Local energies of the spin-(½, 3/2) Ising sawtooth chain with single-ion anisotropy and a field along x

Each cell n ∈ ℤ has spins aₙ and bₙ of lengths ½ and 3/2 (ħ = 1), and

H = Σₙ [−aᶻₙbᶻₙ − bᶻₙaᶻₙ₊₁ + 0.75 aᶻₙaᶻₙ₊₁ + (bᶻₙ)² − 0.75 (aˣₙ + bˣₙ)].

Bound the ground-state energy per cell, e, by Barta's inequality with Jastrow functions.

Bounds are rounded outwards (lower ones down, upper ones and ⟨H⟩ up), but values after ≈ are rounded to the nearest. Gaps come from the printed bounds.

No off-diagonal element in the z basis is positive. The ground state is then nonnegative, so for any ψ > 0, e is an average of the local energy Hψ/ψ per cell over configurations, and at least its minimum. For spins of length s and z component m, put ψ = φ Π √binomial(2s, s + m). A step from m to m ± 1 then contributes s ∓ m in place of a square root. A pattern lists the sites in the order a₁, b₁, a₂, … and repeats. Single and double arrows are m = ±½ and ±3/2.

For φ = 1 the local energy is −0.5625 on ↑⇑, −1.5625 on ↑↑, 2.4375 on ↑⇓, −1.0625 on ↑⇑↑↑ and −1.4375 on ↑↑↓↑, and a search of all patterns finds nothing lower than −1.5625.

For φ = Πₙ u^((bᶻₙ)²), lowering aᶻₙ multiplies φ by 1; lowering bᶻₙ, by u^(−2bᶻₙ + 1) (with the values before the move).

pattern | local energy | at u = 10/13
↑⇑ | 0.5625 − 1.125u⁻² | −1.3388
↑↑ | −1.1875 − 0.375u² | −1.4094
↑↓ | −0.1875 − 0.375u² | −0.4094
↑⇓ | 3.5625 − 1.125u⁻² | 1.6613
↑⇑↑↑ | −0.3125 − 0.5625u⁻² − 0.1875u² | −1.3741

Each piece of the local energy depends on at most three consecutive spins, so a configuration is a path through overlapping words, and the lowest is a cycle. The table shows a few, including the lowest from a search of them all, the pattern ↑↑, so e ≥ −3811/2704 ≈ −1.4094.

For φ = Πₙ u^(2 (aᶻₙbᶻₙ + bᶻₙaᶻₙ₊₁)) v^((bᶻₙ)²), lowering aᶻₙ multiplies φ by u^(−2bᶻₙ₋₁ − 2bᶻₙ); lowering bᶻₙ, by u^(−2aᶻₙ − 2aᶻₙ₊₁) v^(−2bᶻₙ + 1).

pattern | local energy | at u = 8/7, v = 2/3
↑⇑ | 0.9375 − 0.375u⁻⁶ − 1.125u⁻²v⁻² | −1.1688
↑↑ | −0.0625 − 1.125u⁻² − 0.375u²v² | −1.1415
↑↓ | 0.9375 − 0.375u⁻²v² − 1.125u² | −0.6595
↑⇓ | 3.9375 − 1.125u²v⁻² − 0.375u⁶ | −0.2042
↑⇑↓⇑ | 2.0625 − 0.1875(u⁻⁶ + u⁶) − 1.125v⁻² | −0.9707
↑↑↓↑ | −0.6875 − 0.1875(u⁻² + u²) − 0.375v² | −1.24262
↑↑↓↓ | −1.0625 − 0.375v² | −1.2292

With words of three spins, the search finds no cycle below the pattern ↑↑↓↑, so e ≥ −1.2427.

A matrix-product state of bond dimension 16 gives e ≤ −1.1046. Each row below optimizes one factor for every product of z components of its type and of even degree. Distances count places in the order above. The factors printed above were simplified, so a row of the same type can do better. A gap is the distance to −1.1046 as a fraction of that bound's depth below the infinite-temperature energy of 1.25.

products | factors | e ≥ | gap | some lowest patterns | ⟨H⟩ in ψ | time
one site | 1 | −1.403 | 13% | ↑⇑, ↑↑ | −0.991 | 0.01 s
pairs, distance ≤ 1 | 3 | −1.234 | 5.5% | ↑⇑, ↑⇑↓⇑, ↑↑↓↑ | −1.087 | 0.02 s
pairs, distance ≤ 2 | 5 | −1.150 | 1.9% | ↑↑, ↓⇑, ↓↓ | −1.1016 | 0.02 s
pairs, distance ≤ 3 | 7 | −1.143 | 1.6% | ↑↑, ↑⇓, ↓⇑ | −1.1012 | 0.07 s
pairs, distance ≤ 4 | 9 | −1.141 | 1.5% | ↑↑, ↑⇓, ↓⇑ | not computed | 0.5 s
degree ≤ 4, distance ≤ 2 | 13 | −1.126 | 0.91% | ↑↓, ↑⇓, ↓⇑ | −1.10417 | 0.2 s
degree ≤ 4, distance ≤ 3 | 25 | −1.1124 | 0.33% | ↑↑, ↓↑↓↓↓↓, ↑⇑↑↑↑⇓↑↑ | −1.10450 | 1 s

So local energies and that state give −1.1124 ≤ e ≤ −1.1046. The lower bound comes from the optimized factors of the row “degree ≤ 4, distance ≤ 3”, by a separate certificate that is not printed. For comparison, locally translation-invariant density matrices on five spins give e ≥ −1.1058 (0.3 s), a gap of 0.0012, which is 6.5 times narrower than the 0.0078 of local energies. Altogether, with those density matrices, −1.1058 ≤ e ≤ −1.1046.